Rotational levels of ¹⁴N³²S⁺ up to J = 80

For the ¹Σ⁺ state of ¹⁴N³²S⁺, let ρ = r/(1.446 Å) > 0 be the scaled bond length and z = 1 − 1/ρ. At rotational quantum number J, in cm⁻¹,

H_J = 0.8279(−d²/dρ² + J(J + 1)/ρ²) + V, V = 605000z² − 650000z³ − 1000000z⁴ + 150000z⁵ + 22000000z⁶.

The constant B = 0.8279 belongs to the reduced mass 9.738 u. V was fitted to CCSD(T)/def2-TZVPP energies from 1.26 to 1.69 Å (rms error 7 cm⁻¹ about its unrounded minimum) and made to keep a single well outside that range; the rounded numbers define H_J.

Bound the lowest eigenvalue E(J) for J ≤ 80, and the rotational constant B₀ = 0.8279⟨1/ρ²⟩ of the J = 0 state. All claims are about this model, not about experiment.

Bounds, including the coefficients of linear ones, the range of B₀'s percentage change and any figure marked "at least", are rounded outwards (lower ones down, upper ones up). Gaps and percentages come from the printed numbers.

By Sturm's theorem V ≥ 467400(z − 0.00036)² − 0.3 for all z < 1. The right side is Kratzer's potential, 467400/ρ² − 934463.5/ρ + 467063.2. Its 1/ρ² term joins the centrifugal one, leaving a Coulomb problem at any J. With g = 467400/0.8279 = 564560.937 and n = ½ + √(g + (J + ½)²),

E(J) ≥ 467400·0.99964²·(1 − g/n²) − 0.3.

At J = 0, n = 751.872868 and E ≥ 620; at J = 80, n = 756.172672 and E ≥ 5910. The curve 467000(z − 0.0003)² − 1, also under V and with its own g = 564077.787, gives a lower bound β on the next level when n is raised by 1.

Trial functions ρ^p exp(−bρ) have rational moments. For J = 0 take p = 851.8 and b = 850, so that (1703.6 − k)⟨zᵏ⁺¹⟩ = (3.6 − 2k)⟨zᵏ⟩ + k⟨zᵏ⁻¹⟩ and ⟨z⟩ = 0.00211, ⟨z²⟩ = 0.000589323, ⟨z³⟩ = 2.345×10⁻⁶, ⟨z⁴⟩ = 1.036×10⁻⁶, ⟨z⁵⟩ = 2.84×10⁻⁹ and ⟨z⁶⟩ = 3.04×10⁻⁹. The kinetic energy is 0.8279·850²/1702.6 = 351.320 and ⟨V⟩ = 356.540 − 1.524 − 1.036 + 0.0004 + 0.067. The sum ε, rounded up below, is an upper bound, and with the variance σ² Temple's lower bound is ε − σ²/(β − ε).

J | Kratzer's bound | p | b | ε | σ² | β | Temple's bound
0 | 620 | 851.8 | 850 | 705.37 | 511 | 1857 | 704.92
20 | 967 | 852.3 | 850 | 1051.62 | 508 | 2203 | 1051.17
40 | 1971 | 849.7 | 846 | 2055.11 | 520 | 3202 | 2054.65
60 | 3623 | 846.1 | 840 | 3709.17 | 536 | 4848 | 3708.69
80 | 5910 | 843.4 | 834 | 6002.74 | 543 | 7127 | 6002.25

At J = 80 the gap between the bounds, relative to the rotational energy 5297, is 1.8% with Kratzer's curve (200 ms) and 0.0093% with Temple's (60 ms, given β). Mixing in the powers ρ^(p−2) to ρ^(p+2) gives [6002.60058, 6002.60079], or 4.0×10⁻⁶% (3 ms, given β, p and b), and with ρ^(p−4) to ρ^(p+4) the gap is 1.9×10⁻⁷% (6 ms). Those nine functions give 705.24601 ≤ E(0) ≤ 705.24602, 1051.49351 ≤ E(20) ≤ 1051.49352, 2054.98169 ≤ E(40) ≤ 2054.98170, 3709.03823 ≤ E(60) ≤ 3709.03824 and 6002.60075 ≤ E(80) ≤ 6002.60076.

H_J is linear in λ = J(J + 1), so E is a minimum of linear functions and concave in λ. It lies above the chord from λ = 0 to 6480, and below the line given by the J = 0 trial function, whose ⟨1/ρ²⟩ is 1700²/(1703.6·1702.6). For all 81 values of J at once,

705.24 + 0.817493λ ≤ E(J) ≤ 705.37 + 0.824889λ.

At J = 40 (λ = 1640) this reads 2045.92852 ≤ E ≤ 2058.18796. The chord loses 9.1 there, against 84 for Kratzer's curve.

B₀ is the slope at λ = 0, so it lies between the slopes of the chords on either side. The operator is just as well defined for the unphysical λ = ±¼. Thirteen functions give E ≥ 705.039796133 at λ = −¼, E ≤ 705.246015451 at 0 and E ≥ 705.452234626 at ¼, so 0.82487670 ≤ B₀ ≤ 0.82487728. Zero-point motion thus changes the rotational constant of ¹⁴N³²S⁺ by −0.3652% to −0.3651%. Dunham's first-order estimate, with ω = 2√(0.8279·605000) and a₁ = −650000/605000 − 2, is B + 3B²(1 + a₁)/ω = 0.82488652, too high by at least 9.2×10⁻⁶.

Concavity also makes the rigid rotor E(0) + B₀λ an upper bound. Its certified excess, beside the usual centrifugal estimate (0.8279²/605000)λ², is:

J | excess | estimate
20 | [0.20070, 0.20097] | 0.199848
40 | [3.06209, 3.06307] | 3.0471
60 | [15.2564, 15.2587] | 15.1762
80 | [47.8462, 47.8501] | 47.572

At J = 80 the estimate is too low by at least 0.27.

Gaps and ratios use the printed bounds unless stated. Intermediate decimals and uncertified values are each rounded from full precision.